How many s, p, d, f and g electrons does Cm³⁺ have?

The curium ion Cm³⁺ has 93 electrons and a fixed nucleus, with H = Σᵢ(−½∇ᵢ² − 96/rᵢ) + W (continuum, nonrelativistic, atomic units), where W sums 1/rᵢⱼ over 4278 pairs. Let n count the electrons with orbital angular momentum l. Bound ⟨n⟩ in an exact ground state, of energy E.

Bounds are rounded outwards (lower ones down, upper ones up). The gap and percentages come from the printed numbers.

The Hartree–Fock determinant [Rn] 5f⁷ ⁸S° gives E ≤ −28391. So for any number t, a lower bound L on H + tn gives, in the ground state, t⟨n⟩ ≥ L − E ≥ L + 28391. Smearing the 93 electrons to Gaussians of width s lowers their repulsion, and their difference from a screening charge (charges q shaped like exp(−r²/a²)) has a positive Coulomb energy. Dropping that square gives Onsager's inequality W ≥ Σᵢu(rᵢ) − D, with u(r) = maxₛ[Σq erf(r/√(a² + s²))/r − 1/(√(2π)s)] and D = ΣΣqq′/√(π(a² + a′²)). That leaves independent electrons, whose lowest levels we add up. At t = 0, (q, a) = (3.8, 0.022), (15.2, 0.081), (38.2, 0.25), (34.4, 0.81) gives D ≤ 10889.51 (the unrounded sum of self-energies near 262, 1138, 2329, 583 and cross terms near 777, 653, 182, 2493, 725, 1749). At a few radii, with one term for each Gaussian and the smeared electron's self-energy last, adding the terms as rounded:

r | best s | u(r) | screened charge 96 − ru
0.01 | 0.011 | 165 + 209 + 172 + 48 − 36 = 558 | 90.4
0.03 | 0.016 | 112 + 199 + 171 + 48 − 25 = 505 | 80.9
0.1 | 0.035 | 38.0 + 135.4 + 162.2 + 47.6 − 11.4 = 371.8 | 58.8
0.3 | 0.082 | 12.7 + 50.7 + 113.7 + 45.6 − 4.9 = 217.8 | 30.7
1 | 0.29 | 3.80 + 15.20 + 38.19 + 30.95 − 1.38 = 86.76 | 9.2
3 | 1.2 | 1.27 + 5.06 + 12.73 + 11.43 − 0.33 = 30.16 | 5.5

Lower bounds on the filled levels of −½∇² − 96/r + u are 1s² −4065.45, 2s² −717.65, 2p⁶ −697.24, 3s² −186.33, 3p⁶ −175.83, 3d¹⁰ −155.75, 4s² −49.80, 4p⁶ −44.78, 4d¹⁰ −35.29, 4f¹⁴ −22.04, 5s² −12.30, 5p⁶ −10.25, 5d¹⁰ −6.58, 6s² −3.01, 6p⁶ −2.44, 5f⁷ −2.24, so E ≥ −17952.76 − 10889.51 ≥ −28843. That gap, 452 or 1.6% of the upper bound's size, gets divided by t, so t can't be small, while a large t distorts the atom.

The term tn shifts every level of one l by t, so t > 0 bounds the count from below and t < 0 from above. Each time the screening is refitted and the levels are refilled. An l that the determinant leaves empty is only lowered. The table has the best t tried from a round series, and, if that gives information, a smaller and a larger one.

l | t | L | count
s | 100 | −28124 | ≥ 2.6
s | 200 | −27547 | ≥ 4.2
s | 500 | −26347 | ≥ 4.0
s | −20 | −29321 | ≤ 46.5
s | −50 | −30498 | ≤ 42.2
s | −100 | −33026 | ≤ 46.4
p | 70 | −27668 | ≥ 10.3
p | 150 | −26708 | ≥ 11.2
p | 300 | −25556 | ≥ 9.4
p | −20 | −29671 | ≤ 64.0
p | −50 | −31238 | ≤ 57.0
p | −100 | −34533 | ≤ 61.5
d | 20 | −28393 | ≥ −0.1 (no information)
d | 50 | −27878 | ≥ 10.2
d | 100 | −27378 | ≥ 10.1
d | −20 | −29754 | ≤ 68.2
d | −50 | −31448 | ≤ 61.2
d | −100 | −34902 | ≤ 65.2
f | 3000 | −28400 | ≥ −0.1 (no information)
f | −20 | −29596 | ≤ 60.3
f | −50 | −31027 | ≤ 52.8
f | −100 | −34087 | ≤ 57.0
g | −15 | −29082 | ≤ 46.1
g | −30 | −29567 | ≤ 39.2
g | −70 | −31349 | ≤ 42.3

With the p levels raised by 150, (q, a) = (3.7, 0.022), (15.5, 0.083), (33.8, 0.24), (37.5, 0.83) gives D ≤ 10275.22 and, per electron, the lower bounds 1s² −4080.54, 2s² −729.14, 2p⁶ −559.32, 3s² −195.77, 3d¹⁰ −165.44, 4s² −57.17, 4d¹⁰ −42.79, 3p⁶ −35.39, 4f¹⁴ −29.74, 5s² −16.19, 5d¹⁰ −10.08, 5f¹⁴ −5.10, 6s² −4.37, 6d¹⁰ −2.48, 7s −1.92, so H + tn ≥ −16432.20 − 10275.22 ≥ −26708. Compared with t = 0, the filling has 7 more in 5f, 10 more in 6d and 1 more in 7s, with 6 fewer in 4p, 6 fewer in 5p and 6 fewer in 6p. Hence the p count is ≥ (−26708 + 28391)/150 ≥ 11.2.

With the d levels lowered by 50, (q, a) = (4.7, 0.025), (19.6, 0.096), (33.2, 0.31), (32, 1.6) gives D ≤ 8782.44 and, per electron, the lower bounds 1s² −4101.21, 2s² −752.28, 2p⁶ −731.69, 3d¹⁰ −239.70, 3s² −219.87, 3p⁶ −209.45, 4d¹⁰ −113.23, 4s² −77.21, 5d¹⁰ −74.38, 4p⁶ −72.31, 6d¹⁰ −59.75, 7d¹⁰ −53.74, 8d¹⁰ −51.74, 4f⁷ −51.18, so H + tn ≥ −22665.50 − 8782.44 ≥ −31448. Compared with t = 0, the filling has 10 more in 6d, 10 more in 7d and 10 more in 8d, with 7 fewer in 4f, 2 fewer in 5s, 6 fewer in 5p, 7 fewer in 5f, 2 fewer in 6s and 6 fewer in 6p. Hence the d count is ≤ (−31448 + 28391)/(−50) ≤ 61.2.

With the g levels lowered by 30, (q, a) = (4.4, 0.024), (18.2, 0.093), (42.4, 0.3), (25.6, 1.4) gives D ≤ 10053.67 and, per electron, the lower bounds 1s² −4080.83, 2s² −730.95, 2p⁶ −710.73, 3s² −198.00, 3p⁶ −187.56, 3d¹⁰ −167.67, 4s² −59.55, 4p⁶ −54.57, 4d¹⁰ −45.20, 5g¹⁸ −33.99, 4f¹⁴ −32.17, 6g¹⁵ −31.09, so H + tn ≥ −19513.07 − 10053.67 ≥ −29567. Compared with t = 0, the filling has 18 more in 5g and 15 more in 6g, with 2 fewer in 5s, 6 fewer in 5p, 10 fewer in 5d, 7 fewer in 5f, 2 fewer in 6s and 6 fewer in 6p. Hence the g count is ≤ (−29567 + 28391)/(−30) ≤ 39.2.

Taking the best rows, and that each count lies between 0 and 93:

l | determinant | certified
s | 2 + 2 + 2 + 2 + 2 + 2 | 4.2 to 42.2
p | 6 + 6 + 6 + 6 + 6 | 11.2 to 57.0
d | 10 + 10 + 10 | 10.2 to 61.2
f | 14 + 7 | 0.0 to 52.8
g | 0 | 0.0 to 39.2

The lower bounds account for 25.6 of the 93 electrons, or 28%. The table shows a positive mean count for s, p and d, and leaves that open for f and g.